A trapped electron with 42 nuclei, in a field

An electron spin 1/2 has H = 200 Sᶻ + Σ A S·I (model values, MHz) with 6 × ³⁵Cl (I = 3/2, A = 40), 12 × ³⁵Cl (I = 3/2, A = 4) and 24 × ³⁵Cl (I = 3/2, A = 1). Bound the lowest energy E at M = Sᶻ + Σ Iᶻ = −89/2, 1/2 and 63/2.

Bounds are rounded outwards (lower ones down, upper ones up), and the pieces' minima and the coefficients in Hψ/ψ are rounded down. Gains and percentages come from the printed bounds.

A star of bonds has no sign problem, so by Perron–Frobenius each group's total spin K is maximal in the lowest state, K = (9, 18, 36). Give each a piece A S·K + βSᶻ − μm, with m = Sᶻ + Kᶻ. These sum to H − μM if Σβ = 200 + 2μ, and then E ≥ μM + the sum of their minima. Their lower Breit–Rabi levels are −A/4 − μm − ½√(A²(K+½)² + 2Aβm + β²), or AK/2 ± β/2 − μm in the stretched states m = ±(K+½). With μ = 0, β = (194, 6, 0) gives E ≥ −290.159 − 40.850 − 18.500 = −349.509 at every M.

Barta's bound is E ≥ min Hψ/ψ for any ψ > 0, with the off-diagonal elements made negative. View a group as 2K qubits with n up, and take ψ = Π zⁿ. To the diagonal energy, flip-flops add −Σ|A|z(2K − n)/2 with the electron up, and −Σ|A|n/(2z) with it down.

M = −89/2. The basis state Sᶻ = −1/2, Kᶻ = (9, −17, −36) gives E ≤ −(200 + 40×9 − 4×17 − 1×36)/2 = −228. With μ = −3 the minima are:
  A = 40, β = 62, at m = 9/2: −10 + 13.5 − ½√(380² + 22320 + 62²) ≥ −202.997
  A = 4, β = 92, at m = −27/2: −1 − 40.5 − ½√(74² − 9936 + 92²) ≥ −73.139
  A = 1, β = 40, at m = −71/2: −0.25 − 106.5 − ½√(36.5² − 2840 + 40²) ≥ −111.553
So E ≥ −202.997 − 73.139 − 111.553 + 133.5 = −254.189. With z = (1.1, 0.18, 0.041), Hψ/ψ is at least:
  electron up, Σn = 18: −544.436 + 42n₁ + 2.36n₂ + 0.52n₃, least at (0, 0, 18): −535.076
  electron down, Σn = 19: 134 − 38.182n₁ − 13.112n₂ − 12.696n₃, least at (18, 1, 0): −566.388
So E ≥ −566.388 by Barta. Diagonalizing 399 states certifies [−250.88, −250.87], with ⟨Kᶻ⟩ ≈ (5.65, −14.11, −35.71).

M = 1/2. The basis state Sᶻ = −1/2, Kᶻ = (9, 18, −26) gives E ≤ −(200 + 40×9 + 4×18 − 1×26)/2 = −303. With μ = −0.6 the minima are:
  A = 40, β = 74.8, at m = 17/2: −10 + 5.1 − ½√(380² + 50864 + 74.8²) ≥ −228.987
  A = 4, β = 30, at m = 31/2: −1 + 9.3 − ½√(74² + 3720 + 30²) ≥ −41.940
  A = 1, β = 94, at m = −43/2: −0.25 − 12.9 − ½√(36.5² − 4042 + 94²) ≥ −52.286
So E ≥ −228.987 − 41.940 − 52.286 − 0.3 = −323.513. With z = (1.26, 1.26, 1.32), Hψ/ψ is at least:
  electron up, Σn = 63: −725.84 + 45.2n₁ + 4.52n₂ + 1.16n₃, least at (0, 0, 63): −652.76
  electron down, Σn = 64: 134 − 35.874n₁ − 3.588n₂ − 0.879n₃, least at (18, 36, 10): −649.69
So E ≥ −652.76 by Barta. Diagonalizing 1406 states certifies [−316.45, −316.44], with ⟨Kᶻ⟩ ≈ (8.80, 17.34, −25.17).

M = 63/2. The basis state Sᶻ = −1/2, Kᶻ = (9, 18, 5) gives E ≤ −(200 + 40×9 + 4×18 + 1×5)/2 = −318.5. With μ = −0.44 the minima are:
  A = 40, β = 92, at m = 17/2: −10 + 3.74 − ½√(380² + 62560 + 92²) ≥ −238.329
  A = 4, β = 20.12, at m = 31/2: −1 + 6.82 − ½√(74² + 2494.88 + 20.12²) ≥ −39.940
  A = 1, β = 87, at m = 11/2: −0.25 + 2.42 − ½√(36.5² + 957 + 87²) ≥ −47.475
So E ≥ −238.329 − 39.940 − 47.475 − 13.86 = −339.604. With z = (1.4, 2.3, 12), Hψ/ψ is at least:
  electron up, Σn = 94: −1235.6 + 48n₁ + 6.6n₂ + 6.5n₃, least at (0, 22, 72): −622.4
  electron down, Σn = 95: 134 − 34.286n₁ − 2.87n₂ − 0.542n₃, least at (18, 36, 41): −608.69
So E ≥ −622.4 by Barta. Diagonalizing 893 states certifies [−331.96, −331.95], with ⟨Kᶻ⟩ ≈ (8.79, 17.39, 5.79).

Each bound's distance from the upper end of E's enclosure, relative to that end's gain below the basis state. The last two bounds optimize a log ψ that is quadratic in the n's:
M | gain | pieces | Barta | quadratic, lower | quadratic, upper
−89/2 | 22.87 | 15% | 1380% | −269.93 (83%) | −250.60 (1.2%)
1/2 | 13.44 | 53% | 2502% | −339.22 (169%) | −316.28 (1.2%)
63/2 | 13.45 | 57% | 2159% | −352.53 (153%) | −331.78 (1.3%)